The electric field gradient at N7 in 1H-benzotriazole from energy bounds alone

1H-Benzotriazole, C₆H₅N₃, has the SMILES c1ccc2[nH]nnc2c1, whose order numbers its heavy atoms. It is held planar, with these (y, z) in Å: C1 (0.94, −1.63), C2 (−0.48, −1.72), C3 (−1.28, −0.59), C4 (−0.62, 0.65), N5 (−1.03, 1.95), N6 (0.05, 2.79), N7 (1.13, 2.09), C8 (0.78, 0.75), C9 (1.58, −0.40). Hydrogens lie on the outer bisectors, with C–H = 1.09 Å and N–H = 1.01 Å. Ĥ is the Coulomb Hamiltonian of 10 π electrons (52 more are frozen) in 8 orbitals: π₁² π₂² π₃² π₄² π₅² of Hartree–Fock (RHF) in 6-31G, and the lowest 3 of the 4 virtual π combinations closest to the STO-3G space. Its rounded integrals define a finite-basis problem, not the continuum one. Energies are in mEh, with totals counted from E(RHF) = −393.238 Eh. The Fock levels are π₁ −654 (34% on N5), π₂ −500 (19% each on C1 and C2), π₃ −457 (32% on N7), π₄ −344, π₅ −332 (25% on C3), π₆ 149 (29% on N6), π₇ 227 and π₈ 266 (23% on N7). Percentages are uncertified weights of orbitals on atoms and, below, of vectors in excitations i → a of the RHF determinant (only the largest are listed).

ψ is the lowest of 1176 ¹A′ states (in Cs), and A is the electric field gradient at N7, Σq(3x² − r²)/r⁵ over all other charges q, about that nucleus (in a.u.). Operators are projected on these states. Enclose ⟨A⟩ in ψ from the concavity of the lowest energy of Ĥ + λA, using a sharp floor under the second level and these trial states, found anew at each λ in fixed orbitals: configuration interaction truncated by excitation rank. Bounds are rounded outwards. Widths are taken from the printed bounds; other table entries, intermediate steps and diagnostics use unrounded values.

As exceptions, the worked example's bounds on ⟨A⟩, its δ, each λ* and ratios quoted in the text come from the printed numbers. The Ritz bound U is rounded up, and Temple's L down.

Shell by shell, RHF gives 2.6114 (nuclei and frozen electrons) − 2×0.2330 (π₁) − 2×0.0197 (π₂) − 2×0.6096 (π₃) − 2×0.0188 (π₄) − 2×0.1446 (π₅) ≈ 0.560. A's spectrum lies between A₋ = −2.26 and A₊ = 2.75. With ψ as a trial state, the lowest ¹A′ level of Ĥ + λ(A − 0.6) obeys E₀(λ) ≤ E₀(0) + λ(⟨A⟩ − 0.6). So ⟨A⟩ is enclosed by a Ritz bound U ≥ E₀(0) and Temple's L = E − σ²/(β − E) ≤ E₀(±λ), where E and σ are a trial state's mean energy and spread. β is the second level (at λ = 0, 42% π₅ → π₆) rounded down, and is proved by an untimed Cholesky factorization after lifting the lowest state. λ is in mEh per a.u.

CISDT (466 functions) has U = −74.5. At λ = 50, L = −88.30 − 72.359²/(149 + 88.30) ≈ −110.4, so ⟨A⟩ ≥ 0.6 + (−110.4 + 74.5)/50 ≈ −0.2. At λ = −100, L = −107.54 − 62.964²/(155 + 107.54) ≈ −122.7, so ⟨A⟩ ≤ 0.6 + (−74.5 + 122.7)/100 ≈ 1.1.
λ | E | σ | β | L | ⟨A⟩
−200 | −205.2 | 48.7 | 57 | −214.3 | ≤ 1.3
−100 | −107.5 | 63.0 | 155 | −122.7 | ≤ 1.1
−50 | −81.9 | 71.7 | 177 | −101.8 | ≤ 1.2
−20 | −75.2 | 74.7 | 180 | −97.1 | ≤ 1.8
0 | −74.6 | 75.4 | 177 | −97.2 | –
10 | −75.5 | 75.3 | 173 | −98.4 | ≥ −1.8
20 | −77.3 | 74.9 | 169 | −100.2 | ≥ −0.7
50 | −88.3 | 72.4 | 149 | −110.4 | ≥ −0.2
100 | −127.0 | 66.9 | 87 | −148.0 | ≥ −0.2
200 | −284.2 | 84.1 | −127 | −329.2 | ≥ −0.7

Summed over excited states, the uncertified curvature −E₀″(0) is χ = 2×0.304²/329 (30% π₄ → π₈) + 2×0.483²/413 (15% π₅ → π₈) + 2×0.641²/513 (23% π₃ → π₈) + 2×0.443²/582 (11% π₃ π₄ → π₆²) + … ≈ 0.00806. If the uncertainty δ = U − L(0) = 22.7 and χ stayed constant, ±λ would give a width of 2δ/λ + χλ, which is least, 1.2, at λ* = √(45.4/0.00806) ≈ 75. Of the actual 1.3, rounding aside, about 49% comes from curvature, 42% from the errors of L and the rest from the error of U.

For each trial space, trying round λ in a range set by λ*, the excitation gap and A's spread, and with the width in units of 0.0138, the distance from RHF's 0.5598 to the uncertified true 0.5460:
trial | dimension | ms each | δ | λ* | best λ tried | lower | upper | width
RHF | 1 | <0.1 | 360 | 300 | 50, −100 | A₋ | A₊ | 360
CISD | 136 | 2 | 28 | 83 | 50, −100 | −0.4 | 1.4 | 130
CISDT | 466 | 15 | 23 | 75 | 50, −100 | −0.2 | 1.1 | 94
CISDTQ | 901 | 97 | 0.81 | 14 | 10, −20 | 0.42 | 0.67 | 18
CISDTQ5 | 1126 | 190 | 0.38 | 9.7 | ±10 | 0.46 | 0.63 | 12

From CISDT to CISDTQ5, δ shrinks 61-fold and the width 7.6-fold. Every interval contains the RHF value, 0.5598, so the direction of the correlation shift is not decided. ⟨A⟩ is positive, as CISDTQ is the first to prove. Of the uncertified shift, −0.0138, changes of occupation (chiefly π₄ −0.063, π₅ −0.054, π₆ +0.091, π₇ +0.051 and π₈ +0.057) supply −0.0533. The other 0.0395 is off-diagonal, A_pq times the density matrix, with its largest terms from π₆–π₈ (2×0.647×(−0.0169) ≈ −0.022), π₁–π₃ (2×0.389×0.0184 ≈ 0.014) and π₃–π₆ (2×0.558×0.0121 ≈ 0.014).